Casimir bounds for Fe₈ as a butterfly with four outer sites

All 8 sites are Fe³⁺ (s = 5/2). H = Σ J Sᵢ·Sⱼ over 13 bonds (model values, cm⁻¹):
J = 120 on 1–3, 1–4, 2–3, 2–4
J = 35 on 1–5, 1–6, 2–7, 2–8
J = 20 on 1–2
J = 15 on 3–5, 3–7, 4–6, 4–8
Bound E₀, the lowest of its 1,679,616 energies, by splitting H into solvable pieces.

Bounds, including those in the coupled state's steps, are rounded outwards (lower ones down, upper ones up). Gaps, the slack and its shares come from the printed numbers.

If H is a sum of pieces, E₀ is at least the sum of their lowest eigenvalues. S(A) sums the spins on the sites A, so S(A)² = Σ s(s+1) + 2Σ Sᵢ·Sⱼ. Two such spins of sizes a and b, coupled to c (written a ⊗ b → c), have S(A)·S(B) = [c(c+1) − a(a+1) − b(b+1)]/2. Images are under the 4 symmetries generated by (3 4)(5 6)(7 8) and (1 2)(5 7)(6 8).

Minimizing each bond, E₀ ≥ −20×(5/2)×(5/2 + 1) − 4×120×(5/2)×(5/2 + 1) − 4×35×(5/2)×(5/2 + 1) − 4×15×(5/2)×(5/2 + 1) = −6125. That would need S₁·S(2…6) = −5×8.75 = −43.75, below its minimum −33.75.

A star is a site with some of its neighbours. A linear program shares the couplings among stars:
  10 S₁·S(2…6) ≥ −10×(5/2)×(25/2 + 1) = −337.5; likewise S₂·S(1,3,4,7,8)
  25 S₁·S(3,4,5,6) ≥ −25×(5/2)×(10 + 1) = −687.5; likewise S₂·S(3,4,7,8)
  15 S₃·S(1,2,5,7) ≥ −15×(5/2)×(10 + 1) = −412.5; likewise S₄·S(1,2,6,8)
  70 S₁·S(3,4) ≥ −70×(5/2)×(5 + 1) = −1050; likewise S₂·S(3,4)
Pairs in several pieces get their full J: 2×10 = 20 on 1–2; 70 + 25 + 15 + 10 = 120 on 1–3; 25 + 10 = 35 on 1–5 (and pairs equivalent by symmetry). So E₀ ≥ −2×337.5 − 2×687.5 − 2×412.5 − 2×1050 = −4975. No weights do better: ⟨Sᵢ·Sⱼ⟩ = −6.25 on 1–2, 1–5, 1–6, 2–7, 2–8, 3–5, 3–7, 4–6, 4–8; −7.5 on 1–3, 1–4, 2–3, 2–4 obeys all such inequalities at this energy. But it makes S(1,2,3)² = 26.25 + 2×(−6.25 − 2×7.5) = −16.25, below its minimum 0.75.

Adding triangles:
  20 S₁·S(3,4,5) ≥ −20×(5/2)×(15/2 + 1) = −425; likewise S₁·S(3,4,6), S₂·S(3,4,7) and S₂·S(3,4,8)
  55 S₁·S(3,4) ≥ −55×(5/2)×(5 + 1) = −825; likewise S₂·S(3,4)
  5 S(1,2,3)² ≥ 5×(1/2)×(3/2) = 3.75; likewise S(1,2,4)²
  7.5 S(1,3,5)² ≥ 7.5×(1/2)×(3/2) = 5.625; likewise S(1,4,6)², S(2,3,7)² and S(2,4,8)²
Pairs in several pieces get their full J: 2×10 = 20 on 1–2; 55 + 2×20 + 15 + 10 = 120 on 1–3; 20 + 15 = 35 on 1–5 (and pairs equivalent by symmetry). Subtract the squares' s(s+1) terms, 120×8.75 = 1050. So E₀ ≥ −4×425 − 2×825 + 2×3.75 + 4×5.625 − 1050 = −4370. Bicliques such as S(1,2)·S(3,4) gain nothing.

S(A)², S(B)² and S(A)·S(B) commute, so mixed pieces are solvable too, bonded or not:
  35 S₁·S(3,4,5,6) + (45/11) S(3,4,5,6)² is least at 5/2 ⊗ 10 → 15/2: 35×(−55/2) + (45/11)×110 = −1025/2 [2 images]
  −(90/11) S(3,5)·S(4,6) + (75/22) S(3,5)² + (75/22) S(4,6)² is least at 5 ⊗ 5 → 10: −(90/11)×25 + (75/22)×30 + (75/22)×30 = 0 [2 images]
  85 S₃·S(1,2) + 5 S(1,2)² is least at 5/2 ⊗ 5 → 5/2: 85×(−15) + 5×30 = −1125 [2 images]
Pairs in several pieces get their full J: 2×10 = 20 on 1–2; 85 + 35 = 120 on 1–3; 2×90/11 − 2×90/11 = 0 on 3–4; 90/11 + 75/11 = 15 on 3–5; 90/11 − 90/11 = 0 on 3–6, 5–6 (and pairs equivalent by symmetry). Subtract the squares' s(s+1) terms, 80×(35/4) = 700. So E₀ ≥ −2×1025/2 − 2×1125 − 700 = −3975.

Any state's mean energy bounds E₀ from above. A collinear state with 3…8 down frustrates 1–2, 3–5, 3–7, 4–6, 4–8 and gives −4×750 − 4×218.75 + 4×93.75 + 125 = −3375. In a coupled state Sᵢ acts as gᵢS(A) (projection theorem), with g = 1 at first. Joining A to B adds the energy K times the product S(A)·S(B), where K = Σ J gᵢgⱼ over the bonds between them:
  Align S(3,4,6) to 15/2: g = 1/3, inner bonds 15×6.25 = 93.75.
  Align S(7,8) to 5: g = 1/2.
  S₁ with S(3,4,6), 5/2 ⊗ 15/2 → 5: product (30 − 8.75 − 63.75)/2 = −21.25, K = 2×120×(1/3) + 35×(1/3) = 275/3, energy −23375/12; g scales by (8.75 − 21.25)/30 = −5/12 and 17/12.
  S(1,3,4,6) with S(7,8), 5 ⊗ 5 → 10: product (110 − 30 − 30)/2 = 25, K = 2×15×(17/36)×(1/2) = 85/12, energy 2125/12; g scales by 1/2 and 1/2.
  S(1,3,4,6,7,8) with S₂, 10 ⊗ 5/2 → 15/2: product (63.75 − 110 − 8.75)/2 = −27.5, K = 20×(−5/24) + 2×120×(17/72) + 2×35×(1/4) = 70, energy −1925; g scales by (110 − 27.5)/63.75 = 22/17 and −5/17.
  S(1,2,3,4,6,7,8) with S₅, 15/2 ⊗ 5/2 → 10: product (110 − 63.75 − 8.75)/2 = 18.75, K = 35×(−55/204) + 15×(11/36) = −165/34, energy < −90.99.
So E₀ ≤ 93.75 − 23375/12 + 2125/12 − 1925 − 90.99 < −3693.0, with S = 10.

method | certified E₀ | relative gap to −3843.7
13 bonds | ≥ −6125.0 | 59%
+ 78 stars | ≥ −4975.0 | 29%
+ 6 triangles | ≥ −4370.0 | 14%
+ 5 bicliques | ≥ −4370.0 | 14%
6 pieces as above | ≥ −3975.0 | 3.4%
SDP, ⟨O†O⟩ ≥ 0 for O linear in the spins (10 moments, <0.1 s) | ≥ −4725.1 | 23%
SDP, O quadratic (128 moments, 0.3 s) | ≥ −3849.6 | 0.15%
collinear | ≤ −3375.0 | 12%
coupled | ≤ −3693.0 | 3.9%
matrix-product state (79 multiplets kept, S = 10, 3 s) | ≤ −3843.7 | 0

Uncertified ⟨Sᵢ·Sⱼ⟩, averaged over images, in the matrix-product state (coupled state in brackets): 6.13 (5.73) on 1–2, −7.24 (−6.79) on 1–3, −5.85 (−6.47) on 1–5, 5.50 (5.95) on 3–5. The last split's slack, −3843.7 + 3975 = 131.3, divides among its pieces by how far their means in that state (from unrounded correlations) exceed their minima:
piece | mean | minimum | share with images
85 S₃·S(1,2) + 5 S(1,2)² | −1082.8 | −1125 | 64%
35 S₁·S(3,4,5,6) + (45/11) S(3,4,5,6)² | −491 | −512.5 | 33%
−(90/11) S(3,5)·S(4,6) + (75/22) S(3,5)² + (75/22) S(4,6)² | 2.0 | 0 | 3%